CH⁶⁺ at a bond length of 2.5, 3dπ state: a lower bound for an excited state, by cutting at its nodes

An electron moves around two fixed nuclei on the z axis: A, of charge 6, at z = −1.25, and B, of charge 1, at z = 1.25. Its distances are a from A and b from B. In atomic units, without the constant Coulomb energy between A and B,
  H = −∇²/2 + V, with V = −6/a − 1/b.
Use the prolate spheroidal coordinates λ = 2(a + b)/5 and μ = 2(a − b)/5, and let p = λ² − μ², so that λ ≥ 1, −1 ≤ μ ≤ 1 and V = 4μ/p − 28λ/(5p). The eigenfunctions with angular momentum 1 about the axis can be taken to be (x + iy) times a function of λ times a function of μ. E is the energy of the one with no nodes in λ and one node in μ, named here by its united-atom limit. Numerically, E ≈ −2.46946 (computed). The task is to prove E ≥ −2.471 without a basis set.

With the factor x + iy taken out, 3.125p(H + 2.471) acts as the sum of
  L = −(λ² − 1)∂²/∂λ² − 4λ∂/∂λ + 7.721875λ² − 17.5λ and
  M = −(1 − μ²)∂²/∂μ² + 4μ∂/∂μ + 12.5μ − 7.721875μ².
Let F be L's eigenvalue with no nodes, and G be M's with one node. If −2.471 is replaced by a higher energy, F + G falls, because p > 0, and it vanishes at E. So the claim is that F + G ≥ 0. Numerically F ≈ −1.40053 and G ≈ 1.41032, so the two lower bounds can afford to lose 0.00979 between them.

To bound an eigenvalue with n nodes, cut the range at any n points. Vanishing there is n conditions, so by the min–max principle the eigenvalue is at least the lowest of the pieces' own lowest eigenvalues, for functions that vanish at the cuts. Nothing is lost if the cuts are at the true nodes. By Barta's inequality, a piece's lowest eigenvalue is at least the infimum of w = Lφ/φ, or Mφ/φ, for any smooth φ that is positive inside it. Take φ to be exp(−S) times a factor that vanishes at the cuts, with separate coefficients in S on each piece. Each round works on one variable, and first tries moving its cuts, if any are free to move. If there are none, or that wins back too little of the loss, it adds a term instead. The terms to try are drawn at random from a short list, with some constants sized from the computed mean of λ. They are judged by the total over the pieces, since moving the cuts can share out a gain. Optimized values are only computed. The losses come from the printed numbers, as does the final percentage, which is rounded up.

λ needs no cut.
On λ ≥ 1, with φ = exp(−αλ),
  w = −α²(λ² − 1) + (4α − 17.5)λ + 7.721875λ².
The best choice is α ≈ 2.22, for which inf w ≈ −1.72.

First cut μ at the node of the united atom's spherical harmonic, μ = 0.
On −1 ≤ μ ≤ 0, with φ = −μ exp(−αμ),
  w = 2α(1 − μ²)/μ + 4 − α²(1 − μ²) + (12.5 − 4α)μ − 7.721875μ².
The best choice is α ≈ 0.000, for which inf w ≈ −16.2.
On 0 ≤ μ ≤ 1, with φ = μ exp(−αμ),
  w = 2α(1 − μ²)/μ + 4 − α²(1 − μ²) + (12.5 − 4α)μ − 7.721875μ².
The best choice is α ≈ 0.208, for which inf w ≈ 7.9.

Round 1. The bounds lose 0.32 on F and 18 on G, so work on G. The lowest piece is −1 ≤ μ ≤ 0. A piece's level rises as it shrinks, so adjust the cut numerically, towards equal bounds. Rounded, the new cut is at μ = −0.63, and inf w on the pieces is −1.05 and −1.12.

Round 2. The bounds lose 0.32 on F and 2.5 on G, so work on G. An attempt to move the cut gains little. The piece whose bound is furthest below its own computed level is −0.63 ≤ μ ≤ 1, where the best S is about 2.09μ, for which w is 1.5, 2.1, 2.1, 1.4 and −0.5 at μ = −0.5, −0.2, 0.2, 0.5 and 0.9. Try another term in S:
  term | inf w on each piece
  μ⁶ | −0.41, 0.95
  1/(2 + μ) | −0.36, 1.16
  μ² | −0.32, 1.61
  μ³ | −0.34, 0.37
  ln(1 + μ²) | −0.39, 1.37
Keep μ², which has the highest total, so that S = αμ + βμ².

Round 3. The bounds lose 0.32 on F and 1.7 on G, so work on G. The lowest piece is −1 ≤ μ ≤ −0.63. A piece's level rises as it shrinks, so adjust the cut numerically, towards equal bounds. Rounded, the new cut is at μ = −0.66, and inf w on the pieces is 1.190 and 1.185.

Round 4. The bounds lose 0.32 on F and 0.23 on G, so work on F. The best S is about 2.22λ, for which w is −1.17, −1.66, −0.85, 12.51 and 84.55 at λ = 1.1, 1.4, 2.1, 3.8 and 7.1. Try another term in S:
  term | inf w
  ln(3 + λ) | −1.5589
  λ³ | not tried, as it would send w to −∞ for large λ
  1/(1 + λ) | −1.4282
  ln(1 + λ) | −1.4392
Keep 1/(1 + λ), so that S = αλ + β/(1 + λ).

Round 5. The bounds lose 0.028 on F and 0.23 on G, so work on G. An attempt to move the cut gains little. The piece whose bound is furthest below its own computed level is −0.66 ≤ μ ≤ 1, where the best S is about 2.11μ − 0.305μ², for which w is 4.17, 1.19, 1.59, 1.87 and 1.48 at μ = −0.6, −0.2, 0.2, 0.5 and 0.9. Try another term in S:
  term | inf w on each piece
  ln(2 + μ) | 1.195, 1.356
  μ⁴ | 1.196, 1.343
  1/(2 + μ) | 1.195, 1.333
Keep ln(2 + μ), which has the highest total, so that S = αμ + βμ² + γ ln(2 + μ).

Round 6. The bounds lose 0.028 on F and 0.22 on G, so work on G. The lowest piece is −1 ≤ μ ≤ −0.66. A piece's level rises as it shrinks, so adjust the cut numerically, towards equal bounds. Rounded, the new cut is at μ = −0.6622, and inf w on the pieces is 1.317 and 1.315.

Round 7. The bounds lose 0.028 on F and 0.095 on G, so work on G. An attempt to move the cut gains little. The piece whose bound is furthest below its own computed level is −0.6622 ≤ μ ≤ 1, where the best S is about 3.0405μ − 0.4899μ² − 1.78 ln(2 + μ), for which w is 1.694, 1.332, 1.458, 1.680 and 1.515 at μ = −0.6, −0.2, 0.2, 0.5 and 0.9. Try another term in S:
  term | inf w on each piece
  ln(2 − μ) | 1.318, 1.435
  μ³ | 1.318, 1.428
  ln(1 + μ²) | 1.318, 1.423
  1/(2 + μ) | 1.318, 1.411
Keep ln(2 − μ), which has the highest total, so that S = αμ + βμ² + γ ln(2 + μ) + δ ln(2 − μ).

Round 8. The bounds lose 0.028 on F and 0.092 on G, so work on G. The lowest piece is −1 ≤ μ ≤ −0.6622. A piece's level rises as it shrinks, so adjust the cut numerically, towards equal bounds. Rounded, the new cut is at μ = −0.6638, and inf w on the pieces is 1.40784 and 1.40749.

Round 9. The bounds lose 0.028 on F and 0.0028 on G, so work on F. The best S is about 2.5325λ + 1.78/(1 + λ), for which w is −1.411, −1.413, −1.360, 1.737 and 26.353 at λ = 1.1, 1.4, 2.1, 3.8 and 7.1. Try another term in S:
  term | inf w
  1/(3 + λ) | −1.40109
  λ³ | not tried, as it would send w to −∞ for large λ
  ln(1 + λ) | −1.40076
  ln(λ) | −1.40910
Keep ln(1 + λ), so that S = αλ + β/(1 + λ) + γ ln(1 + λ).

The bounds are now about −1.40076 and 1.40749, whose sum is safely positive. So it is enough to prove F ≥ −1.404 and G ≥ 1.404. On each piece, try subsets of the terms, and keep the fewest that leave room for rounding. Round their coefficients one at a time, optimizing the rest again. With these rounded coefficients, each piece's inequality is one for a polynomial on an interval, and is proved by Bernstein subdivision:
  λ ≥ 1: φ = exp(−S) with S = 2.773λ + 0.51/(1 + λ) − 1.1 ln(1 + λ) gives w ≥ −1.404
  −1 ≤ μ ≤ −0.6638: φ = (−0.6638 − μ) exp(−S) with S = 2.91μ + 1.43 ln(2 − μ) gives w ≥ 1.404
  −0.6638 ≤ μ ≤ 1: φ = (0.6638 + μ) exp(−S) with S = 3.065μ − 0.07 ln(2 + μ) + 1.7 ln(2 − μ) gives w ≥ 1.404
Hence F + G ≥ 0, and E ≥ −2.471, which is within 0.063% of the computed E.